A particle in a pentomino

· A · ·
B C D E

A to E are unit squares. Bound the lowest eigenvalue λ of the continuum −∇² in the lettered region, with ψ = 0 on its walls. How is the kinetic energy shared between the directions?

Bounds, including the ranges in percent, are rounded outwards (lower ones down, upper ones up). Gaps and those ranges come from the printed bounds.

Enlarging the region lowers λ, so the enclosing 4×2 box gives λ ≥ π²(1/16 + 1/4) ≥ 3.084. Rounding it into a disc of the same area 5 also lowers it (Faber–Krahn), so λ ≥ 2.4048²π/5 ≥ 3.633. Along a wall-to-wall chord of length ℓ, the kinetic energy is at least π²/ℓ² per unit probability. Summed over the axis-parallel chords through a point, 1/ℓ² is 1/16 + 1/4 = 5/16 in C; 1/16 + 1 = 17/16 in B, D and E; 1/4 + 1 = 5/4 in A. So λ ≥ 5π²/16 ≥ 3.084.

The inscribed 4×1 rectangle BCDE gives λ ≤ 17π²/16 ≤ 10.49. A better trial state mixes the normalized ground states of two rectangles, each extended by zero: u₁ on BCDE (4×1, level 10.49) and u₂ on AC (1×2, level 12.34). Where they overlap, (∫uᵢuⱼ, ∫∇uᵢ·∇uⱼ) is (0.347, 1.08) for u₁u₂. These are rounded to the safe side, and ψ = 10u₁ + 7u₂ has ∫ψ² ≥ 197.58 and ∫|∇ψ|² ≤ 1804.86, so λ ≤ 9.135.

Hersch's method gives each shared edge its own number p, and adds p∫ψ² over that edge to the energy on one side and −p∫ψ² on the other, which changes nothing in total. Each square then separates into intervals with these Robin coefficients at their ends (∞ at walls), and λ is at least the lowest square's level. The table gives each interval's two coefficients and its ground state, with rounded constants and coordinates measured within the square, and adds up the exact levels, each rounded down.

square | x ends: ground state | y ends: ground state | level ≥
A | (∞, ∞): sin(πx) | (−1.7, ∞): sinh(1.55(1−y)) | 9.86 − 2.42 = 7.44
B | (∞, −1.7): sinh(1.55x) | (∞, ∞): sin(πy) | −2.42 + 9.86 = 7.44
C | (1.7, 1.5): cos(1.58x − 0.82) | (∞, 1.7): sin(2.22y) | 2.49 + 4.94 = 7.43
D | (−1.5, 1.7): sinh(1.49(1−x) + 1.4) | (∞, ∞): sin(πy) | −2.23 + 9.86 = 7.63
E | (−1.7, ∞): sinh(1.55(1−x)) | (∞, ∞): sin(πy) | −2.42 + 9.86 = 7.44

Hence λ ≥ 7.43, set by C. Subdividing tightens this. Each row below uses the optimal p on its grid for the lower bound, and Rayleigh–Ritz with piecewise biquadratic functions for the upper one. Graded parts grow as 1:3:5:… from both ends.

parts per side | numbers p | functions | lower | upper | gap/upper | time
1 | 4 | 9 | 7.47 | 8.35 | 11% | 5 ms
2 equal | 28 | 57 | 7.57 | 8.22 | 7.9% | 10 ms
4 equal | 136 | 273 | 7.82 | 8.15 | 4.0% | 20 ms
8 equal | 592 | 1185 | 7.97 | 8.12 | 1.8% | 60 ms
8 graded | 592 | 1185 | 8.036 | 8.103 | 0.83% | 50 ms
16 graded | 2464 | 4929 | 8.081 | 8.101 | 0.25% | 0.2 s

The certificate's 7.43 closes 85% of the gap between Faber–Krahn's 3.633 and the upper bound 8.101.

Let T be the ground state's kinetic energy along the x axis. Multiplying that term by t is the same as dividing lengths along the axis by √t, and the new level is at most 8.101 + (t − 1)T.

t | lower | upper | hence
0.25 | 4.488 | 4.500 | T ≤ 4.82
0.64 | 6.763 | 6.790 | T ≤ 3.72
0.81 | 7.459 | 7.490 | T ≤ 3.38
1.21 | 8.586 | 8.620 | T ≥ 2.30
1.44 | 9.027 | 9.060 | T ≥ 2.10
4 | 11.543 | 11.566 | T ≥ 1.14

With 8.081 ≤ λ ≤ 8.101, T is 28% to 42% of λ along x (the best trial state has 34.8%).